Gap of an XYZ ferromagnet at its factorizing field on the triangular lattice with a site on every edge

Spins ½ sit on the triangular lattice with a site on every edge (each corner site has 6 neighbours; each edge site has 2 neighbours). H sums a term h over the bonds: P + (3/2)Q, where P projects on 3|↑↑⟩ − 4|↓↓⟩ and Q on the singlet. Bound the least nonzero level Δ in the limit of large tori.

All bounds are rounded outwards (lower ones down, upper ones up). The percentage width comes from the printed bounds.

In Pauli matrices, h = 5/8 − (123/200)XX′ − (27/200)YY′ − (1/8)ZZ′ − (7/100)(Z + Z′). The two uniform products of |↑⟩ ± (√3/2)|↓⟩ have zero energy, and overlap by 1/7 per site.

Upper bounds. Call one ground state's spin 0 and the orthogonal spin 1. Then h gives 01 the energy 123/100 and 11 the energy 1/25, with amplitude −27/100 for 01 ↔ 10 and −2√3/25 for 01 ↔ 11. Waves of a few flips become orthogonal to both ground states on large tori. One flip spread evenly over all sites costs 3 × 24/25 = 72/25. The normalized uniform waves of one flip on corner sites, one flip on edge sites and two on bonds have the matrix [[369/50,−27√3/50,−6√2/25], [−27√3/50,123/50,−2√6/25], [−6√2/25,−2√6/25,371/50]], whose lowest level gives Δ ≤ 2.28. The best one-flip Bloch wave found gives Δ ≤ 2.29. Bloch waves of all configurations within 1 move of one flip (10 per cell, 0.02 s) give 2.28, and 99.8% of the best one's weight is on single flips. Allowing up to 5 moves gains nothing in the first 3 digits.

Lower bounds come from H² ≥ γH. In H², products of disjoint bonds are ≥ 0, and adjacent ones obey {h,h′} ≥ −c(h + h′), with c set by the worse parity sector of three spins:
on ↓↑↑, ↑↓↑, ↑↑↓, ↓↓↓: h + h′ = [[111,−75,0,−48], [−75,150,−75,0], [0,−75,111,−48], [−48,0,−48,128]]/100, {h,h′} = [[5400,−8325,7929,−6672], [−8325,11250,−8325,7200], [7929,−8325,5400,−6672], [−6672,7200,−6672,8192]]/10000, c = 0.2278 ≤ 0.228
Also h ≤ h² ≤ (3/2)h. So each bond is left with γ = 1 − 6 × 0.228 ≈ −0.37, which proves nothing.

Knabe's argument squares the star of bonds at each site, which counts each adjacent pair once and each h² twice. The star of 6 at corner sites has gap ≥ 1.152 and the star of 2 at edge sites has gap ≥ 0.981 (a root of 100x² − 361x + 258). Then each bond is left with γ = 1.152 + 0.981 − 3/2, and Δ ≥ 0.633.
The hexagons of bonds have gap ≥ 1.712. Square each instead, with weight 1/2 so that no product is overcounted, correct the count of h², and pay c for the adjacent pairs left over. Then each bond is left with γ = 1 × 1.712 − 4 × 0.228, and Δ ≥ 4/5.

A semidefinite program instead splits H² − γH, sharing out its nearby products and each P and Q among clusters so that every cluster's operator is ≥ 0:
clusters added | shapes so far | unknown weights | Δ ≥ | seconds
three connected sites | 2 | 4 | fails (≈ −0.029) | 0.02
a site with its neighbours and all their mutual bonds | 3 | 7 | 0.984 | 0.1
loops of 6 sites | 4 | 13 | 1.75 | 0.2
all connected sets of 4 | 7 | 34 | 1.96 | 0.3
all connected sets of 5 | 19 | 147 | 2.10 | 0.5
Without the products of disjoint bonds, the last row would give 0.987.

So 2.10 ≤ Δ ≤ 2.28, a width of 7.9% of the upper bound.